Ground-state bootstrap of a loop of four Josephson junctions

Superconducting islands 1, 2 and 3 and the ground, 0, are joined by the junctions 1–0 (area 0.5), 1–2, 2–3 and 3–0. A junction of the default area, 1, has capacitance C and Josephson energy 6, in units of e²/2C. A further capacitance C joins each of 1–0, 2–0 and 3–0. H = 4nᵀc⁻¹n + V, where c is the capacitance matrix in units of C, nⱼ = −i ∂/∂φⱼ counts Cooper pairs, with no cut-off, and
  V = −3 cos φ₁ − 6 cos φ₃ − 6 cos(φ₁ − φ₂) − 6 cos(φ₂ − φ₃).
Bound the ground energy E₀ on both sides.

Bounds, including derived ones, are rounded outwards (lower ones down, upper ones up). Gaps and growth factors come from the printed numbers.

Here c = [2.5, −1, 0; −1, 3, −1; 0, −1, 3], so the charging energy is (32n₁² + 24n₁n₂ + 8n₁n₃ + 30n₂² + 20n₂n₃ + 26n₃²)/17. The ground state is invariant under (φ₁, φ₂, φ₃) → (−φ₁, −φ₂, −φ₃). For an angle θ, write i[H, θ] = 2κm with [θ, m] = i, and V′ = i[m, V]. The stationarity of m sin tθ is the recursion 2κt⟨m cos tθ m⟩ = ⟨V′ sin tθ⟩ − ½κt³⟨cos tθ⟩. For instance, at t = 1:
  θ = φ₁: κ = 32/17, m = n₁ + 0.375n₂ + 0.125n₃, V′ = 3 sin φ₁ + 0.75 sin φ₃ + 3.75 sin(φ₁ − φ₂) + 1.5 sin(φ₂ − φ₃)
    ⟨m cos θ m⟩ = (204 − 128⟨cos φ₁⟩ + 255⟨cos φ₂⟩ − 204⟨cos 2φ₁⟩ − 51⟨cos(φ₁ + φ₃)⟩ + 51⟨cos(φ₁ − φ₃)⟩ − 255⟨cos(2φ₁ − φ₂)⟩ − 102⟨cos(φ₁ + φ₂ − φ₃)⟩ + 102⟨cos(φ₁ − φ₂ + φ₃)⟩)/512
  θ = φ₁ − φ₂: κ = 38/17, m = (10n₁ − 9n₂ − 3n₃)/19, V′ = (30 sin φ₁ − 18 sin φ₃ + 114 sin(φ₁ − φ₂) − 36 sin(φ₂ − φ₃))/19
    ⟨m cos θ m⟩ = (969 + 255⟨cos φ₂⟩ + 306⟨cos(φ₁ − φ₃)⟩ − 361⟨cos(φ₁ − φ₂)⟩ − 255⟨cos(2φ₁ − φ₂)⟩ + 153⟨cos(φ₁ − φ₂ + φ₃)⟩ − 153⟨cos(φ₁ − φ₂ − φ₃)⟩ − 969⟨cos(2φ₁ − 2φ₂)⟩ − 306⟨cos(φ₁ − 2φ₂ + φ₃)⟩)/1444

For a real periodic F, H is the local energy ε = (H exp F)/exp F plus a positive form in the operators ∂ⱼ − ∂ⱼF. Take
  F = 0.7 cos φ₁ + cos φ₃ + 0.8 cos(φ₁ − φ₂) + 0.9 cos(φ₂ − φ₃)
  ∂₁F = −0.7 sin φ₁ − 0.8 sin(φ₁ − φ₂)
  ∂₂F = 0.8 sin(φ₁ − φ₂) − 0.9 sin(φ₂ − φ₃)
  ∂₃F = −sin φ₃ + 0.9 sin(φ₂ − φ₃)
  ε = (−2379 − 1430 cos φ₁ − 1280 cos φ₂ − 3800 cos φ₃ + 392 cos 2φ₁ + 140 cos(φ₁ + φ₃) − 572 cos(φ₁ − φ₃) − 3580 cos(φ₁ − φ₂) − 3480 cos(φ₂ − φ₃) + 650 cos 2φ₃ + 560 cos(2φ₁ − φ₂) + 252 cos(φ₁ + φ₂ − φ₃) − 492 cos(φ₁ − φ₂ + φ₃) + 240 cos(φ₁ − φ₂ − φ₃) + 720 cos(φ₂ − 2φ₃) + 608 cos(2φ₁ − 2φ₂) + 432 cos(φ₁ − 2φ₂ + φ₃) + 729 cos(2φ₂ − 2φ₃))/850
A sum of squares proves ε ≥ −14.8, so E₀ ≥ −14.8. With more harmonics,
  F = 0.67 cos φ₁ + 0.26 cos φ₂ + 1.1 cos φ₃ + 0.86 cos(φ₁ − φ₂) + 1.08 cos(φ₂ − φ₃) − 0.06 cos(2φ₂ − 2φ₃)
  ε = (−148083 − 83962 cos φ₁ − 56830 cos φ₂ − 197540 cos φ₃ + 17956 cos 2φ₁ + 5226 cos(φ₁ + φ₂) + 7370 cos(φ₁ + φ₃) − 35234 cos(φ₁ − φ₃) − 178526 cos(φ₁ − φ₂) + 2535 cos 2φ₂ + 7150 cos(φ₂ + φ₃) − 153286 cos(φ₂ − φ₃) + 39325 cos 2φ₃ + 28810 cos(2φ₁ − φ₂) + 14472 cos(φ₁ + φ₂ − φ₃) − 28662 cos(φ₁ − φ₂ + φ₃) + 14190 cos(φ₁ − φ₂ − φ₃) + 10062 cos(φ₁ − 2φ₂) + 19320 cos(2φ₂ − φ₃) + 49080 cos(φ₂ − 2φ₃) + 35131 cos(2φ₁ − 2φ₂) + 3096 cos(φ₁ + φ₂ − 2φ₃) + 27864 cos(φ₁ − 2φ₂ + φ₃) + 30888 cos(2φ₂ − 2φ₃) − 1608 cos(φ₁ + 2φ₂ − 2φ₃) + 1608 cos(φ₁ − 2φ₂ + 2φ₃) − 1560 cos(3φ₂ − 2φ₃) − 5280 cos(2φ₂ − 3φ₃) − 3096 cos(φ₁ − 3φ₂ + 2φ₃) − 11664 cos(3φ₂ − 3φ₃) + 648 cos(4φ₂ − 4φ₃))/42500
Now ε ≥ −14.2, so E₀ ≥ −14.2.

At level L, an operator O combines products of up to L of V's exponentials, and of up to L − 1 with one nⱼ. Every state has ⟨O†O⟩ ≥ 0, and the ground state is stationary and has ⟨O†[H, O]⟩ ≥ 0 too. The least and greatest ⟨H⟩ that they allow bound E₀, by exactly checked semidefinite duals. The gap is from the lower bound to the best trial energy, relative to the zero-point energy, E₀ − min V ≈ 7.33.

L | operators | lower, from ⟨O†O⟩ alone | lower | upper | gap | seconds
1 | 12 | −14.31 | −14.20 | none | 0.072 | 0.1
2 | 62 | −13.700 | −13.6810 | −11.37 | 9.1×10⁻⁴ | 5

Trial states give E₀ ≤ −12.39 (a product state) and E₀ ≤ −13.6743 (all |nⱼ| ≤ 9). With constraints left out at level 2:

restriction | lower | distance from the best trial energy grows by
no exponential multiplies an nⱼ | −13.774 | ×15
⟨O†[H, O]⟩ ≥ 0 only at level 1, stationarity kept | −13.699 | ×3.7
no product of two exponentials | −13.722 | ×7.1
no new operator uses φ₁ | −13.690 | ×2.3
no new operator uses φ₁ − φ₂ | −13.697 | ×3.4

The constraints bound other means too. The last two columns are uncertified.

mean of | certified at level 2, with ⟨H⟩ ≤ the trial energy | an optimum of ⟨O†O⟩ ≥ 0 at level 1 | product state
cos φ₁ | [0.7857, 0.7890] | 0.79 | 0.83
cos(φ₁ − φ₂) | [0.8051, 0.8077] | 0.81 | 0.71
cos(φ₂ − φ₃) | [0.8123, 0.8145] | 0.82 | 0.74
cos φ₃ | [0.8410, 0.8429] | 0.84 | 0.87
n₁² | [0.732, 0.744] | 0.62 | 0.67
n₁n₂ | [−0.4090, −0.4009] | −0.33 | 0 within 10⁻⁴
n₃² | [0.9535, 0.9616] | 0.78 | 0.89

O = −0.9 sin φ₁ − sin φ₃ + 0.2 sin(φ₁ − φ₂) − 0.6 sin(φ₂ − φ₃) has zero mean, ⟨O[H, O]⟩ ≤ 2.587 and ⟨O²⟩ ≥ 0.701, so E₁ − E₀ ≤ 3.691 (diagonalization gives 3.409). With a flux phase of π on junction 2–3 instead, level 2 and a trial state put E₀ in [−9.893, −9.870], higher by at least 3.78. The harmonic approximation min V + ½Σω, with min V ≈ −21 and ω ≈ 3.80, 5.53, 6.07, gives −13.3, which is provably too high.